A moment hierarchy for spins 3/2 on a 12-site fragment of the face-centred cubic lattice

All 12 sites have spin s = 3/2. H = Σ J Sᵢ·Sⱼ over 19 bonds:
J = 1 on the path 1–2–…–5, the path 8–9–…–12, 1–3, 2–4, 2–5, 3–5, 4–7, 5–8, 6–9, 8–10, 8–11, 9–11, 10–12
It has 1.7×10⁷ states and 8 site symmetries. Enclose its ground-state energy E₀.

Bounds are rounded outwards (lower ones down, upper ones up). Gaps and percentages come from the printed bounds.

Luttinger–Tisza. As a matrix, J + diag(μ) ⪰ 0 for μ = 2 on {1…5,8…12} and 1 on {6,7}. Then H + ½Σ μSᵢ² is a sum of squares, and E₀ ≥ −½Σ μ s(s+1) = −½(10×2×3.75 + 2×1×3.75) ≥ −41.250. With s² instead, unentangled states have ⟨H⟩ ≥ −24.750.

Or split H into solvable pieces and their symmetry images, and add up the minima. S(A) sums the spins on the sites A:
  0.5 S(2,3,4,5)² ≥ 0; likewise S(8,9,10,11)²
  S₁·S(2,3) ≥ −(3/2)×(3 + 1) = −6; likewise S₁₂·S(10,11)
  S₄·S₇ ≥ −(3/2)×(3/2 + 1) = −3.75; likewise S₆·S₉
  S₅·S₈ ≥ −(3/2)×(3/2 + 1) = −3.75
Subtract the squares' s(s+1) terms, 4×3.75 = 15. So E₀ ≥ −2×6 − 2×3.75 − 3.75 − 15 = −38.25. Luttinger–Tisza's optimum would make S₁·S(2,3) ≈ −7.5, below its minimum.

From above, couple spins of sizes a and b to c (a ⊗ b → c), step by step. In a coupled state Sᵢ acts as gᵢS(A) (projection theorem), with g = 1 at first. Joining A to B adds the energy K times the product S(A)·S(B), where K = Σ J gᵢgⱼ over the bonds between them:
  Align S(1,4) to 3: g = 1/2.
  Align S(2,3,7) to 9/2: g = 1/3, inner bonds 1×2.25 = 2.25.
  Align S(6,10,11) to 9/2: g = 1/3, inner bonds 1×2.25 = 2.25.
  Align S(9,12) to 3: g = 1/2.
  S(6,10,11) with S(9,12), 9/2 ⊗ 3 → 3/2: product (3.75 − 24.75 − 12)/2 = −16.5, K = 5×1×(1/3)×(1/2) = 5/6, energy −13.75; g scales by (24.75 − 16.5)/3.75 = 11/5 and −6/5.
  S₅ with S(6,9,10,11,12), 3/2 ⊗ 3/2 → 3: product (12 − 3.75 − 3.75)/2 = 2.25, K = 0, energy 0; g scales by 1/2 and 1/2.
  S(1,4) with S(2,3,7), 3 ⊗ 9/2 → 3/2: product (3.75 − 12 − 24.75)/2 = −16.5, K = 5×1×(1/3)×(1/2) = 5/6, energy −13.75; g scales by (12 − 16.5)/3.75 = −6/5 and 11/5.
  S(1,2,3,4,7) with S₈, 3/2 ⊗ 3/2 → 3: product (12 − 3.75 − 3.75)/2 = 2.25, K = 0, energy 0; g scales by 1/2 and 1/2.
  S(1,2,3,4,7,8) with S(5,6,9,10,11,12), 3 ⊗ 3 → 0: product (0 − 12 − 12)/2 = −12, K = 4×1×(11/30)×(1/2) + 2×1×(−3/10)×(1/2) + 1×(1/2)×(1/2) = 41/60, energy −8.2.
So E₀ ≤ 2×2.25 − 2×13.75 − 8.2 = −31.2, with S = 0.

Matrix-product states of spin 0 keeping 10, 30 and 77 multiplets (2 s) certify E₀ ≤ −32.353, −32.359 and −32.359. From below, minimize ⟨H⟩ over moments that obey ⟨O†O⟩ ≥ 0 for O in a growing span of operators, and two commutator conditions that any ground state meets. Quadratics are Sᵢ·Sⱼ, Sᵢ×Sⱼ and the symmetric traceless tensors SᵢᵃSⱼᵇ (also with i = j). Gaps are relative to the best trial energy, −32.359:
  the identity and the 12 spins, which is Luttinger–Tisza with the best μ (26 moments, <0.1 s): E₀ ≥ −41.250, gap 27%
  + quadratics on the 19 bonds (199 moments, <0.1 s): E₀ ≥ −33.004, gap 2.0%
  + quadratics on 35 pairs within distance 2 (420 moments, 0.2 s): E₀ ≥ −32.688, gap 1.0%
  + quadratics on all 66 pairs (654 moments, 0.8 s): E₀ ≥ −32.603, gap 0.75%
  + ⟨[H, Sᵢ·Sⱼ×Sₖ]⟩ = 0 (654 moments, 0.7 s): E₀ ≥ −32.571, gap 0.66%
  + ⟨[O†, [H, O]]⟩ ≥ 0 (654 moments, 2 s): E₀ ≥ −32.544, gap 0.57%
  + Sᵢ(Sⱼ·Sₖ) and Sᵢ·Sⱼ×Sₖ on connected sites (1846 moments, 6 s): E₀ ≥ −32.399, gap 0.12%
So −2.7000 ≤ E₀/12 ≤ −2.6965. Entanglement gains at least −24.75 + 32.359 = 7.609, and the enclosure's width, 0.04, is 0.53% of that.

The quadratics gain 8.647 in reaching −32.603. That bound falls to −33.173 (7% of the gain lost) without Sᵢ·Sⱼ, falls to −37.653 (58% of the gain lost) without Sᵢ×Sⱼ and falls to −32.607 (under 1% of the gain lost) without the tensors.

Uncertified mean ⟨Sᵢ·Sⱼ⟩ in the last relaxation (trial state in brackets), for 25 of the 66 pairs:
  distance 1: −2.88 (−2.87) on 4 pairs like 1–2, 2.25 (2.25) on 2 pairs like 2–3, −2.28 (−2.29) on 4 pairs like 2–4, −2.50 (−2.50) on 4 pairs like 2–5, 1.41 (1.45) on 2 pairs like 4–5, −3.18 (−3.18) on 2 pairs like 4–7, −2.74 (−2.74) on 5–8
  distance 2: 1.98 (1.99) on 2 pairs like 1–4
  distance 3: −2.08 (−2.10) on 2 pairs like 1–7
  distance 4: −1.01 (−1.04) on 2 pairs like 1–9
The pieces' gap of 18% arises as the trial state's unrounded correlations give 0.5 S(2,3,4,5)² ≈ 1.6 against 0, S₁·S(2,3) ≈ −5.74 against −6, S₄·S₇ ≈ −3.18 against −3.75 and S₅·S₈ ≈ −2.7 against −3.75.

With ⟨H⟩ at most the trial energy, quadratics and commutators certify that in any ground state ⟨Sᵢ·Sⱼ⟩, averaged over the 2 pairs like 2–3, is in [1.93, 2.25], out of [−3.75, 2.25]. Likewise S(S+1) ≤ 3.9, so the total spin is at most 1.